4-state Potts model on the triangular lattice, with J₁, J₂, J₃, J₄ and J₅

The infinite triangular lattice consists of the integer points (x, y), with metric R² = x² + xy + y². Each site has one of 4 colours s, and H = Σ J δ(sᵢ, sⱼ), counting each pair once, with couplings labelled by symmetry class.

class | R² | example | pairs per site
1 | 1 | (0,0) to (1,0) | 3
2 | 3 | (0,0) to (1,1) | 3
3 | 4 | (0,0) to (2,0) | 3
4 | 7 | (0,0) to (2,1) | 6
5 | 9 | (0,0) to (3,0) | 3

Bound the ground-state energy per site, E₀, for (J₁, J₂, J₃, J₄, J₅) = (−5, −1, 2, 1, 1), (5, −1, 1, −1, 1) and (20, −3, 3, −4, 1).

With spatial averages P = ⟨δ(sᵢ, sⱼ)⟩, the energy per site is E = 3J₁P₁ + 3J₂P₂ + 3J₃P₃ + 6J₄P₄ + 3J₅P₅. An inequality that holds in every state of a small cluster can be averaged over all the cluster's symmetry images. That makes it a linear constraint on these moments in any configuration, periodic or not. Below, a, b, c, … are the values on a cluster's sites, in order, and brackets give the classes of their pairs. Each step adds a constraint that the last optimum violates, and minimizes E again. The steps were picked from a wider search, with the final certificate known.

For (−5, −1, 2, 1, 1), E = −15P₁ − 3P₂ + 6P₃ + 6P₄ + 3P₅. Term by term, E ≥ −18 at the moments (P₁, P₂, P₃, P₄, P₅) = (1, 1, 0, 0, 0).
On the straight row a (0,0), b (1,0), c (2,0) [ab, bc in class 1; ac in 3], weights 1, −1, 1 give ⟨Σ N²⟩ = 3 − 4P₁ + 2P₃ ≥ 1, or L₁ = 1 − 2P₁ + P₃ ≥ 0. Here N is the total weight of the sites of one colour, and 4 integers with a given sum have the least Σ N² when as equal as possible. It was −1 at the last optimum; now linear programming gives E ≥ −12 at (1, 1, 1, 0, 0).
On the triangle a (0,0), b (1,0), c (2,1) [ab in 1; bc in 2; ac in 4], weights 1, −1, 1 give ⟨Σ N²⟩ = 3 − 2P₁ − 2P₂ + 2P₄ ≥ 1, or L₂ = 1 − P₁ − P₂ + P₄ ≥ 0. It was −1; now E ≥ −9 at (1, 0, 1, 0, 0).
On a (1,−1), b (−2,0), c (0,0), d (0,1) [ac, cd in 1; ad in 2; bc in 3; ab, bd in 4], weights 1, 1, −1, 1 give ⟨Σ N²⟩ = 4 − 4P₁ + 2P₂ − 2P₃ + 4P₄ ≥ 1+1, or L₃ = 1 − 2P₁ + P₂ − P₃ + 2P₄ ≥ 0. It was −2, but (3/5, 2/5, 1/5, 0, 0) still reaches −9.
On a (0,0), b (3,0), c (1,1), d (0,2) [cd in 1; ac, bc in 2; ad in 3; bd in 4; ab in 5], weights 1, 1, −1, 1 give ⟨Σ N²⟩ = 4 − 2P₁ − 4P₂ + 2P₃ + 2P₄ + 2P₅ ≥ 1+1, or L₄ = 1 − P₁ − 2P₂ + P₃ + P₄ + P₅ ≥ 0. It was −1/5; now E ≥ −60/7 at (4/7, 2/7, 1/7, 0, 0).
The certificate is E + 60/7 = (36/7)L₁ + (9/7)L₃ + (15/7)L₄ + (9/7)P₄ + (6/7)P₅, in which no term is negative. From above, a search of periodic cells suggests colour 1 at (0,−1), (1,−1), (−1,0), (0,0), (1,0), (−1,1), (0,1); colour 2 at (4,0), (5,0), (3,1), (4,1), (5,1), (3,2), (4,2); colour 3 at (2,−1), (−3,0), (2,0), (3,0), (−3,1), (0,4), (0,5); otherwise colour 4, with periods (6,−2), (2,4) (28-site 2√7×2√7 cell). Per cell 48 of 84, 24 of 84, 12 of 84, 0 of 168 and 0 of 84 pairs are alike, which matches the optimum, so E₀ = −60/7.
Relative to the ordering energy (a uniformly random configuration’s energy minus this one’s), −3/4 + 60/7 = 219/28, the gap went 121%, 44%, 5.5%, 5.5%, 0, and dropping one constraint reopens it to 59% (L₁), 5.5% (L₃) or 5.5% (L₄). For general couplings the multipliers are (9J₂ + 15J₃ − 3J₁)/7 on L₁, (−6J₁ − 3J₂ − 12J₃)/7 on L₃, (−3J₁ − 12J₂ − 6J₃)/7 on L₄, (15J₁ + 18J₂ + 30J₃ + 42J₄)/7 on P₄ and (3J₁ + 12J₂ + 6J₃ + 21J₅)/7 on P₅. Varying J₂ alone, the proof holds for −3/2 ≤ J₂ ≤ 1/4.

For (5, −1, 1, −1, 1), E = 15P₁ − 3P₂ + 3P₃ − 6P₄ + 3P₅. With L₁ to L₄, E ≥ −9 at (0, 1, 0, 1, 0).
On (0,0), (2,1), (1,2) [bc in 1; ab, ac in 4], weights −1, 1, 1 give ⟨Σ N²⟩ = 3 + 2P₁ − 4P₄ ≥ 1, or L₅ = 1 + P₁ − 2P₄ ≥ 0. It was −1; now E ≥ −21/4 at (0, 3/4, 0, 1/2, 0).
On (0,0), (3,0), (1,1) [ac, bc in 2; ab in 5], weights 1, 1, −1 give ⟨Σ N²⟩ = 3 − 4P₂ + 2P₅ ≥ 1, or L₆ = 1 − 2P₂ + P₅ ≥ 0. It was −1/2; now E ≥ −9/2 at (0, 1/2, 0, 1/2, 0).
On a (−1,−1), b (0,0), c (1,0), d (0,1) [bc, bd, cd in 1; ab in 2; ac, ad in 4], weights −1, 1, 1, 1 give ⟨Σ N²⟩ = 4 + 6P₁ − 2P₂ − 4P₄ ≥ 1+1, or L₇ = 1 + 3P₁ − P₂ − 2P₄ ≥ 0. It was −1/2; now E ≥ −3 at (0, 1/2, 0, 1/4, 0).
On the centred triangle a (0,0), b (3,0), c (1,1), d (0,3) [ac, bc, cd in 2; ab, ad, bd in 5], weights 1, 1, −1, 1 give ⟨Σ N²⟩ = 4 − 6P₂ + 6P₅ ≥ 1+1, or L₈ = 1 − 3P₂ + 3P₅ ≥ 0. It was −1/2, but (0, 1/3, 0, 1/3, 0) still reaches −3.
On a (−1,0), b (0,0), c (1,0), d (2,0), e (0,1) [ab, bc, be, cd, ce in 1; ae, de in 2; ac, bd in 3; ad in 5], unit weights give ⟨Σ N²⟩ = 5 + 10P₁ + 4P₂ + 4P₃ + 2P₅ ≥ 4+1+1+1, or L₉ = −1 + 5P₁ + 2P₂ + 2P₃ + P₅ ≥ 0. It was −1/3; now E ≥ −8/3 at (0, 4/9, 0, 5/18, 1/9).
On a (−1,0), b (0,0), c (1,0), d (2,0), e (0,2) [ab, bc, cd in 1; ce in 2; ac, bd, be, de in 3; ae in 4; ad in 5], unit weights give ⟨Σ N²⟩ = 5 + 6P₁ + 2P₂ + 8P₃ + 2P₄ + 2P₅ ≥ 4+1+1+1, or L₁₀ = −1 + 3P₁ + P₂ + 4P₃ + P₄ + P₅ ≥ 0. It was −1/6; now E ≥ −47/18 at (0, 11/27, 1/18, 8/27, 2/27).
On a (0,0), b (1,0), c (2,0), d (0,1), e (1,1) [ab, ad, bc, bd, be, ce, de in 1; ae, cd in 2; ac in 3], unit weights give ⟨Σ N²⟩ = 5 + 14P₁ + 4P₂ + 2P₃ ≥ 4+1+1+1, or L₁₁ = −1 + 7P₁ + 2P₂ + P₃ ≥ 0. It was −7/54; now E ≥ −13/5 at (1/30, 11/30, 1/30, 11/30, 1/30).
On a (0,0), b (1,0), c (2,0), d (0,1), e (1,1), f (0,2) [ab, ad, bc, bd, be, ce, de, df, ef in 1; ae, bf, cd in 2; ac, af, cf in 3], unit weights give ⟨Σ N²⟩ = 6 + 18P₁ + 6P₂ + 6P₃ ≥ 4+4+1+1, or L₁₂ = −2 + 9P₁ + 3P₂ + 3P₃ ≥ 0. It was −1/2; now E ≥ −7/3 at (1/9, 1/3, 0, 1/2, 0).
The certificate is E + 7/3 = 3L₇ + (2/3)L₈ + (2/3)L₁₂ + P₃ + P₅. Take colour 1 where 6x − y ≡ 0, 1, 5, 9, 16, 20 mod 24; colour 2 for 4, 8, 12, 13, 17, 21; colour 3 for 3, 10, 14, 18, 19, 23; otherwise colour 4 (24-site cell). Per cell 8 of 72, 24 of 72, 0 of 72, 72 of 144 and 0 of 72 pairs are alike, which matches the optimum, so E₀ = −7/3.
Relative to the ordering energy, 3 + 7/3 = 16/3, the gap went 125%, 55%, 41%, 13%, 13%, 6.3%, 5.2%, 5.0%, 0, and dropping one constraint reopens it to 31% (L₇), 6.3% (L₈) or 5.0% (L₁₂). As P₄ = 1/2 − (1/2)L₇ + (1/3)L₈ + (1/6)L₁₂ − (1/2)P₃ − P₅, any configuration within ε of E₀ has 1/2 − ε ≤ P₄ ≤ 1/2 + (1/2)ε.

For (20, −3, 3, −4, 1), E = 60P₁ − 9P₂ + 9P₃ − 24P₄ + 3P₅. With L₁ to L₁₂, E ≥ −9 at (0, 2/3, 0, 1/6, 1/3).
The certificate is E + 9 = 12L₇ + L₈ + 2L₁₂ + 6P₁ + 3P₃. Take colour 1 where x − y ≡ 0, 3 mod 8; colour 2 for 2, 5; colour 3 for 4, 7; otherwise colour 4 (8-site cell). Per cell 0 of 24, 16 of 24, 0 of 24, 8 of 48 and 8 of 24 pairs are alike, which matches the optimum, so E₀ = −9.
Relative to the ordering energy, 39/4 + 9 = 75/4, dropping one constraint reopens the gap to 48% (L₇), 0.89% (L₈) or 4.5% (L₁₂). The simpler choice of colour 1 where x − y ≡ 0 mod 4; colour 2 for 3; colour 3 for 2; otherwise colour 4 (4-site cell) has moments (0, 1/3, 1/3, 1/3, 0), so the certificate's nonzero term is P₃ = 1/3, and it lies 3·(1/3) = 1 above the lower bound.

The searches whose results were kept took 0.2 s, with candidate clusters and inequalities already listed.